Two equal rooms joined by two doors

The hard box 0 < x < 12, 0 < y < 8 has a thin hard wall at x = 6, open for 1 < y < 3 and 4 < y < 7. Bound the lowest levels of the continuum −∇².

Bounds, including those on the lowest level's shift, are rounded outwards (lower ones down, upper ones up). Gaps and the shift come from the printed numbers.

Without the wall, the first levels are 13π²/576 = 0.2228 and 25π²/576 = 0.428368. With the doors shut, the first is 25π²/576 = 0.428368. At energy E, the mode sin qy with q = mπ/8 has κ = √(q² − E), and with unit value at the wall and zero at both ends, its slope drops there by D = 2κ coth 6κ.

Weinstein's method lowers the levels by relaxing ψ = 0 on the wall to the single condition ∫gψ dy = 0. Take g = 1 on (0, 0.75), 5 on (0.75, 1), 9 on (3, 3.25), 5 on (3.25, 3.75), 12 on (3.75, 4), 7 on (7, 7.25) and 1 on (7.25, 8), so that G = ∫g sin qy dy = [1 + 4 cos(3q/4) − 5 cos(q) + 9 cos(3q) − 4 cos(13q/4) + 7 cos(15q/4) − 12 cos(4q) + 7 cos(7q) − 6 cos(29q/4) − cos(8q)]/q. At E = 0.346:

m | κ | D | G | G²/D ≤
1 | 0.4379354i | −1.55132 | 8.79040 | −49.80
2 | 0.5204 | 1.045 | 2.353 | 5.30
3 | 1.021 | 2.042 | −2.974 | 4.34
4 | 1.4565 | 2.913 | −4.984 | 8.53
5 | 1.8733 | 3.747 | 7.745 | 16.01
6 | 2.2816 | 4.563 | 4.558 | 4.56
7 | 2.685 | 5.370 | 1.461 | 0.40
8 | 3.086 | 6.172 | −4.395 | 3.13
9 | 3.485 | 6.970 | 1.230 | 0.22
10 | 3.8827 | 7.765 | 2.826 | 1.03

The later terms add at most 6.09, for a total of at most −0.19. A negative total means that the constraint removes the one level below E, so λ₁ ≥ 0.346. From above, let ψ solve −∇²ψ = Eψ in each room. Across the doors it is piecewise linear, with 0 at the ends and 2 at 1.5, 3 at 2, 3 at 2.5, 5 at 4.5, 6 at 5.5 and 4 at 6.5. Its transform is F = [−4 sin(q) + 2 sin(3q/2) + 2 sin(2q) + 6 sin(5q/2) − 6 sin(3q) − 10 sin(4q) + 9 sin(9q/2) + 3 sin(11q/2) + 6 sin(13q/2) − 8 sin(7q)]/q². At E = 0.357:

m | κ | D | F | F²D ≤
1 | 0.45032i | −1.9147 | 13.1869 | −332.9
2 | 0.5098 | 1.024 | −6.1315 | 38.5
3 | 1.0153 | 2.031 | 3.417 | 23.8
4 | 1.4527 | 2.905 | 4.626 | 62.2
5 | 1.8704 | 3.741 | −5.8285 | 127.1
6 | 2.279 | 4.558 | −2.044 | 19.1
7 | 2.683 | 5.366 | −0.656 | 2.4
8 | 3.0843 | 6.169 | 1.621 | 16.3
9 | 3.4834 | 6.967 | −0.149 | 0.2
10 | 3.8813 | 7.763 | −0.293 | 0.7

The later terms add at most 41.7, for a total of at most −0.9. This has the sign of ∫|∇ψ|² − Eψ², so λ₁ ≤ 0.357. With several functions of each kind the sums become matrices, whose negative eigenvalues count the levels. The first row below starts afresh, with a constant g on each piece of wall and a single hat function in each door, and later rows subdivide these, most finely near the wall's tips. Levels that the first row already fixes to within 0.05% are left out.

functions g, ψ | λ₁ | λ₃ | λ₅ | λ₁'s gap/shift | time
3, 2 | 0.340 to 0.371 | 0.739 to 0.798 | 0.953 to 1.028 | 39% | 0.1 s
10, 10 | 0.3463 to 0.3533 | 0.7632 to 0.7732 | 0.968 to 0.985 | 8.9% | 0.2 s
20, 20 | 0.3487 to 0.3505 | 0.7667 to 0.7694 | 0.9736 to 0.9780 | 2.3% | 0.3 s
44, 42 | 0.34947 to 0.34962 | 0.7678 to 0.7681 | 0.9754 to 0.9759 | 0.19% | 0.5 s

The shift of λ₁ from the shut room is 0.07874 to 0.07890, and the table divides by the first. This shift is also the splitting from the lowest odd state, since that ignores the doors.